Two electrons on a sphere around a magnetic monopole, between two solvable couplings

Two electrons on a sphere that is pierced evenly by four flux quanta have H = ½(π₁² + π₂²) + V, with V = 40/r along the chord r, for unit radius. For a radius of 40 bohr the energy is E/1600 hartree. The π are kinetic momenta, every Landau level is kept, and there is no Zeeman term. E is the lowest level with total angular momentum 0, whose states are spatially symmetric.

Bounds are rounded outwards (lower ones down, upper ones up), and λ's fraction of the way between the solvable couplings is rounded down. Relative errors come from the printed numbers.

Write the state as f(r) times the free state in the lowest Landau level. On f, H = 2 + K + V, and means ⟨…⟩ have the weight r⁹ on [0, 2]. Here Krᵏ = ¼k(k + 10) rᵏ − k(k + 8) rᵏ⁻². With V = λ/r and ε = E − 2, f = Σcₖrᵏ needs k(k + 8)cₖ = λcₖ₋₁ + [¼(k − 2)(k + 8) − ε]cₖ₋₂, with c₀ = 1.

To end at degree 5 the series needs ε = 75/4, and then c₁ = (1/9)λ, c₂ = −15/16 + (1/180)λ², c₃ = −(391/4752)λ + (1/5940)λ³, c₄ = 255/1024 − (1819/570240)λ² + (1/285120)λ⁴, c₅ = (33439/2196480)λ − (2683/37065600)λ³ + (1/18532800)λ⁵ and c₆ = −1615/114688 + (1801439/4981616640)λ² − (943/889574400)λ⁴ + (1/1556755200)λ⁶. The largest zero of c₆, λ ≈ 34.55762, gives the nodeless ground state f ≈ 1 + 3.840r + 5.697r² + 4.104r³ + 1.442r⁴ + 0.1982r⁵.

To end at degree 6 the series needs ε = 24, and then c₁ = (1/9)λ, c₂ = −6/5 + (1/180)λ², c₃ = −(641/5940)λ + (1/5940)λ³, c₄ = 9/20 − (247/57024)λ² + (1/285120)λ⁴, c₅ = (1211/39600)λ − (1919/18532800)λ³ + (1/18532800)λ⁵, c₆ = −3/56 + (52673/59875200)λ² − (367/222393600)λ⁴ + (1/1556755200)λ⁶ and c₇ = −(79139/38808000)λ + (2215777/163459296000)λ³ − (43/2335132800)λ⁵ + (1/163459296000)λ⁷. The largest zero of c₇, λ ≈ 44.40933, gives likewise f ≈ 1 + 4.934r + 9.757r² + 9.952r³ + 5.549r⁴ + 1.609r⁵ + 0.1903r⁶.

ε(λ) is concave, being a minimum of linear functions, and λ = 40 lies at least 0.55242 of the way from 34.55762 to 44.40933, so ε ≥ 75/4 + 0.55242 × 21/4 ≥ 21.6502. The two exact states, used as trial states, give the tangents 75/4 + 5.44238 × 0.534333 ≤ 21.6581 and 24 − 4.40933 × 0.531584 ≤ 21.6561, whose slopes are their means of 1/r.

At λ = 40 itself, take ε = 21.61, the best from a scan, and stop at degree 6, working with exact coefficients and rounding only for display:
f ≈ 1 + (40/9)r + 7.8084r² + 6.9246r³ + 3.2312r⁴ + 0.72494r⁵ + 0.052480r⁶
(K + V − 21.61)f ≈ 0.02586r⁵ + 0.1254r⁶.
Both are positive, so Barta gives ε ≥ 21.61.
With 22.01 and degree 5:
f ≈ 1 + (40/9)r + 7.7884r² + 6.8465r³ + 3.1077r⁴ + 0.62106r⁵
(K + V − 22.01)f ≈ −0.05004r⁴ − 2.025r⁵.
Their signs differ everywhere, so the mean energy is lower and ε ≤ 22.01.

⟨Krᵏ⟩ = 0 and ⟨r⟩ = 20/11 give ⟨r²⟩ = 10/3, ⟨r³⟩ = 80/13, ⟨r⁴⟩ = 80/7, ⟨r⁵⟩ = 64/3, ⟨r⁶⟩ = 40, ⟨r⁷⟩ = 1280/17 and ⟨r⁸⟩ = 1280/9, and so on. So Barta's unrounded f has ⟨f²⟩ ≈ 18537, mean 21.61 + 0.043588123 and variance 3.981×10⁻⁵. The series ends at degree 7 with one change of sign at λ ≈ 38.48, where the second level is therefore at least 119/4, and it rises with λ, so Temple subtracts 3.981×10⁻⁵/(119/4 − 21.653588123).

Against the estimate ε ≈ 21.65358370 from 14 powers:
method | ε | relative error
chord | ≥ 21.6502 | 0.016%
series of degree 6 | ≥ 21.61 | 0.20%
Temple | ≥ 21.65358320 | 2.3×10⁻⁶%
better tangent | ≤ 21.6561 | 0.012%
series of degree 5 | ≤ 22.01 | 1.6%
mean of Barta's f | ≤ 21.6535882 | 2.1×10⁻⁵%
Hence 23.65358320 ≤ E ≤ 23.6535882.